Nucleation of superconductivity in a film in a reversing magnetic field

The linearized Ginzburg–Landau operator H = −∂²/∂x² + (−i∂/∂y − A(x))² + V(x) acts in the continuum strip, with ∂ψ/∂x = 0 at x = 0 and ∂ψ/∂x = 0 at x = 2.5. The field B = A′ is 2 for 0 < x < 0.5, −0.5 for 0.5 < x < 1.5 and 1 for 1.5 < x < 2.5, and A(0) = 0. V is −0.5 for 0.5 < x < 1.5, and otherwise 0. Enclose E, the bottom of the spectrum.

Bounds are rounded outwards (lower ones down, upper ones up), and the least values of G and the parabolas' minima are rounded down. Gaps come from the printed numbers.

Here A = 2x, −½x + 1.25 and x − 1 in turn. For ψ = e^(iky)f(x), the potential for f is (A − k)² + V, with lowest level E(k).

From above, take f = 15 + 2x − x² on 0 < x < 2.5.
x | ∫f² | ∫f′² | ∫Af² | ∫A²f²
0 to 0.5 | 57053/480 | 7/6 | 57977/960 | 136291/3360
0.5 to 1.5 | 60803/240 | 1/3 | 60803/320 | 992819/6720
1.5 to 2.5 | 53483/240 | 13/3 | 10459/48 | 1554827/6720
The best k is ⟨A⟩ ≈ 0.786986, with energy 0.0098 + 0.7053 − 0.6193 − 0.2129 (the last from V), so E ≤ −0.117.

At k = 0.8, for any continuous F, expanding ∫(f′ + Ff)² ≥ 0 bounds E(k) by the least of G = F′ − F² + (A − 0.8)² + V.
x | F | G | least
0 to 0.25 | −0.28x | 0.36 − 3.2x + 3.9216x² | −0.195
0.25 to 0.5 | −0.03 − 0.16x | 0.4791 − 3.2096x + 3.9744x² | −0.169
0.5 to 0.75 | −0.27 + 0.32x | −0.0504 − 0.2772x + 0.1476x² | −0.176
0.75 to 1 | −0.27 + 0.32x | −0.0504 − 0.2772x + 0.1476x² | −0.181
1 to 1.25 | −0.27 + 0.32x | −0.0504 − 0.2772x + 0.1476x² | −0.180
1.25 to 1.5 | −0.22 + 0.28x | −0.0659 − 0.3268x + 0.1716x² | −0.207
1.5 to 1.75 | 0.44 − 0.16x | 2.8864 − 3.4592x + 0.9744x² | −0.184
1.75 to 2 | 0.44 − 0.16x | 2.8864 − 3.4592x + 0.9744x² | −0.184
2 to 2.25 | 0.52 − 0.2x | 2.7696 − 3.392x + 0.96x² | −0.175
2.25 to 2.5 | 0.97 − 0.4x | 1.8991 − 2.824x + 0.84x² | −0.203
The boundary terms have the right sign, as F(0) = 0 ≥ 0 and F(2.5) = −0.03 ≤ 0, so E(0.8) ≥ −0.207, against an uncertified estimate of −0.124.

A ranges from 0 to 1.5, and beyond those k the potential only rises. In between, E(k) − k² is a minimum of functions linear in k, so it's concave and lies above its chords. Fine step potentials bound E(k) at each node:
k | E(k) ≥ | parabola below E back to the last node (rounded) | its minimum
0 | 0.436 | – | –
0.8 | −0.125 | k² − 1.5013k + 0.4360 | −0.128 at 0.75
1.5 | 0.355 | k² − 1.6143k + 0.5264 | −0.126 at 0.81
The weakest stretch, 0 to 0.8, gives E ≥ −0.128.

Finite elements at k = 0.776 give E ≤ −0.124757. Adding nodes where the bound is weakest, with each E(k) bounded to five places:
nodes | weakest k | lower | gap/max abs(B) | seconds
2 | 0.78 | −0.168 | 0.022 | 0.06
4 | 0.77 | −0.12514 | 1.9e-4 | 0.09
5 | 0.78 | −0.124821 | 3.2e-5 | 0.1
With 5 nodes, the parabolas stay above the unrounded upper bound outside [0.76, 0.8], so any minimizing k lies there.

At k = 0.776, ⟨x⟩ ≈ 1.17, ⟨(A − k)²⟩ ≈ 0.0833 and E″ ≈ 1.8, and the regions hold 0.2103, 0.4524 and 0.3373 of the state (uncertified).